Relaxation rate of a facilitated spin chain

In equilibrium the sites of an infinite chain independently hold 0 or 1, with probabilities 1/2 and 1/2. Site i is redrawn at rate 1 if at least one of the sets {i − 1, i + 2}, {i − 1, i + 1, i + 3} and {i + 1, i + 2, i + 3} holds only 1's, and is frozen otherwise. Bound the generator's gap Δ.

All bounds are rounded outwards (lower ones down, upper ones up). The percentage after “at least” comes from the printed bounds, and is rounded down.

Minus the generator is H = Σhᵢ, where hᵢ = g(1 − average over site i), and the rate g depends on the context, which is written with a dot for that site. A site with 111 on its right is always mobile, so that string can spread to free any site, and only constants are invariant.

On 2 free sites (in parentheses) between fixed ones, the nonzero blocks of H are
0(00,01,10,11)111 (and 2 more with this spectrum): [[1,−1,0,0], [−1,2,0,−1], [0,0,1,−1], [0,−1,−1,2]]/2, characteristic polynomial x(x − 1)(2x² − 4x + 1), eigenvalues 0, (2 − √2)/2, 1, (2 + √2)/2
0(01,10,11)110 (and 2 more with this spectrum): [[1,0,−1], [0,1,−1], [−1,−1,2]]/2, eigenvalues 0, 1/2, 3/2
0(10,11)010 (and 4 more with this spectrum): [[1,−1], [−1,1]]/2, eigenvalues 0, 1
1(00,01,10,11)111: [[2,−1,−1,0], [−1,2,0,−1], [−1,0,2,−1], [0,−1,−1,2]]/2, eigenvalues 0, 1 (×2), 2

On 3 free sites, the slowest blocks of H are
0(000,001,010,011,100,101,110,111)111: [[1,−1,0,0,0,0,0,0], [−1,2,0,−1,0,0,0,0], [0,0,1,−1,0,0,0,0], [0,−1,−1,3,0,0,0,−1], [0,0,0,0,2,−1,−1,0], [0,0,0,0,−1,2,0,−1], [0,0,0,0,−1,0,2,−1], [0,0,0,−1,0,−1,−1,3]]/2, characteristic polynomial x(x − 1)²(4x² − 8x + 1)(4x³ − 16x² + 17x − 4), eigenvalues 0, (2 − √3)/2, 0.329, 1 (×2), 1.26, …
0(001,010,011,100,101,110,111)110: [[1,0,−1,0,0,0,0], [0,1,−1,0,0,0,0], [−1,−1,3,0,0,0,−1], [0,0,0,1,0,−1,0], [0,0,0,0,1,0,−1], [0,0,0,−1,0,2,−1], [0,0,−1,0,−1,−1,3]]/2, characteristic polynomial x(2x − 1)(32x⁵ − 176x⁴ + 336x³ − 264x² + 78x − 7), eigenvalues 0, 0.161, 0.340, 1/2, 1.07, …

Upper bounds. A test function Σₓe^(ikx)uₓ gives Δ ≤ f/S, its Dirichlet form over its variance, per site. Below, [w] is 1 where the string w occurs and 0 elsewhere. For u = [000000] at k = 0, f sums probability × rate × |change|² over one direction of each move that contributes: 00000(1→0)111 1/512 × 1/2 × 1. S is the Fourier sum of the covariances at all distances. The best few distinct bounds from each length of string, with k the best multiple of π/2 or π/3 for each u:
u | mean | covariance at distance 0, 1, … | k | S | f | Δ ≤
[0] | 1/2 | 1/4 | 0 | 1/4 | 3/32 | 3/8
[00] | 1/4 | 3/16, 1/16 | 0 | 5/16 | 3/64 | 3/20
[01] | 1/4 | 3/16, −1/16 | π | 5/16 | 7/64 | 7/20
[000] | 1/8 | 7/64, 3/64, 1/64 | 0 | 15/64 | 1/128 | 1/30
[100] | 1/8 | 7/64, −1/64, −1/64 | π/2 | 9/64 | 5/128 | 5/18
[0000] | 1/16 | 15/256, 7/256, 3/256, 1/256 | 0 | 37/256 | 1/256 | 1/37
[00000] | 1/32 | 31/1024, 15/1024, 7/1024, 3/1024, … | 0 | 83/1024 | 1/512 | 2/83
[000000] | 1/64 | 63/4096, 31/4096, 15/4096, 7/4096, … | 0 | 177/4096 | 1/1024 | 4/177
Optimizing u on 2, 3, 7, 9 sites (2, 4, 64, 256 parameters, 0.2 s) gives Δ ≤ 0.144, 0.0328, 0.0153, 0.0123 at k = 0.

Lower bounds. Let εₘ be the least nonzero level of m consecutive terms with the worst fixed boundary. Terms more than 3 apart commute, so their products are ≥ 0, and ‖h‖ ≤ 1. Squaring the block and adding its translates, as Knabe did, then gives Δ ≥ (mεₘ − 3²)/(m − 3), which no length below makes positive. More flexibly, a semidefinite program makes Σᵢⱼhᵢhⱼ/(m − |i − j|) − γΣhᵢ/m + Y⊗1 − 1⊗Y ≥ 0 on the block, where Y acts on the excited states of m − 1 terms, within each class of strings that they connect. Over all translates Y cancels and only distant products are missing, so H² ≥ γH and Δ ≥ γ.
m | largest matrix | εₘ ≥ | that boundary | unknowns in Y | γ | seconds
4 | 16 | 0.0649 | 0…111 | 189 | fails (≈ −0.41) | 0.07
5 | 32 | 0.0402 | 0…111 | 853 | fails (≈ −0.13) | 0.4
6 | 64 | 0.0287 | 0…111 | 3592 | fails (≈ −0.046) | 9
7 | 128 | 0.0222 | 0…111 | – | not run | 0.06
8 | 256 | 0.0182 | 0…111 | – | not run | 0.2

So Δ ≤ 0.0123, and none of these lower bounds is positive. The level ε₈ exceeds Δ by at least 47%.